An electron in a fourfold-symmetric island with 9 facets

In nm, the crystal is cut out by z ≥ 0, x + z ≤ 4 and x + y + 3z ≤ 9, with their images under x → −x, y → −y and x ↔ y. Bound the lowest eigenvalue λ of the continuum −∇² with hard walls, and the confinement energy 38.1λ/m meV for an effective mass of m = 0.13 electron masses.

Bounds are rounded outwards (lower ones down, upper ones up). Gaps, percentages and energies in meV come from the printed bounds.

facet | copies | corners | area | distance from (0, 0, 3/2) | copies×area/distance
z = 0 | 1 | (−4, −4, 0), (4, −4, 0), (4, 4, 0), (−4, 4, 0) | 64 | 3/2 | 128/3
x + z = 4 | 4 | (4, −4, 0), (4, 4, 0), (3, 3, 1), (3/2, 0, 5/2), (3, −3, 1) | 23√2/2 | 5√2/4 | 184/5
x + y + 3z = 9 | 4 | (0, 0, 3), (3/2, 0, 5/2), (3, 3, 1), (0, 3/2, 5/2) | 3√11/2 | 9√11/22 | 44/3

The volume is 32 + 115/3 + 9 = 238/3, and a ball of that volume has a lower level (Faber–Krahn), so λ ≥ 1.389. A trial state that is constant on scaled copies of the surface gives λ ≤ π²Σ(area/distance)/(3×volume) ≈ π²×94.133/(3×79.333), at most 3.904.

The section at height z has the area S = 64 − 32z + 4z² for 0 ≤ z ≤ 1, 62 − 28z + 2z² for 1 ≤ z ≤ 5/2 and 162 − 108z + 18z² for 5/2 ≤ z ≤ 3. By Faber–Krahn in the plane it costs at least V = (2.4048255…)²π/S, so the lowest level of −f″ + Vf is a lower bound. With each slab's least V, integrate −f″ + Vf = 1.92f downwards from f(3) = 0:

down to z | largest S | V ≥ | −f′/f
2.8 | 0.7200 | 25.2 | 6.46
2.6 | 2.880 | 6.30 | 3.28
2.4 | 6.320 | 2.87 | 2.10
2.2 | 10.08 | 1.80 | 1.46
2 | 14.00 | 1.29 | 1.03
1.8 | 18.08 | 1.00 | 0.699
1.6 | 22.32 | 0.813 | 0.416
1.4 | 26.72 | 0.679 | 0.151
1.2 | 31.28 | 0.580 | −0.119
1 | 36.00 | 0.504 | −0.417
0.8 | 40.96 | 0.443 | −0.786
0.6 | 46.24 | 0.392 | −1.31
0.4 | 51.84 | 0.350 | −2.22
0.2 | 57.76 | 0.314 | −4.67
0 | 64.00 | 0.283 | −111

With no node, λ ≥ 1.92. Among states even under x → −x and y → −y, Liu's Crouzeix–Raviart bound (10308 faces) puts the first two levels above 2.15 and 4.05. Given the second, Lehmann–Goerisch turns each Ritz upper bound into a lower one, here with polynomials on 90 tetrahedra:

degree | functions | lower | upper | gap/upper | time
2 | 104 | 2.35 | 2.50 | 6.0% | 20 ms
3 | 366 | 2.4292 | 2.4378 | 0.35% | 60 ms
4 | 888 | 2.4337 | 2.4349 | 0.049% | 0.1 s
6 | 3072 | 2.43437 | 2.43456 | 0.0078% | 0.8 s

With 2.43437 ≤ λ ≤ 2.43456, the energy is 713.457 to 713.514 meV, of which Faber–Krahn proves 57% and the slices 79%. The lowest level that is odd under x → −x lies in [3.7431, 3.7458], by the same method, so it is 383.50 to 384.35 meV higher.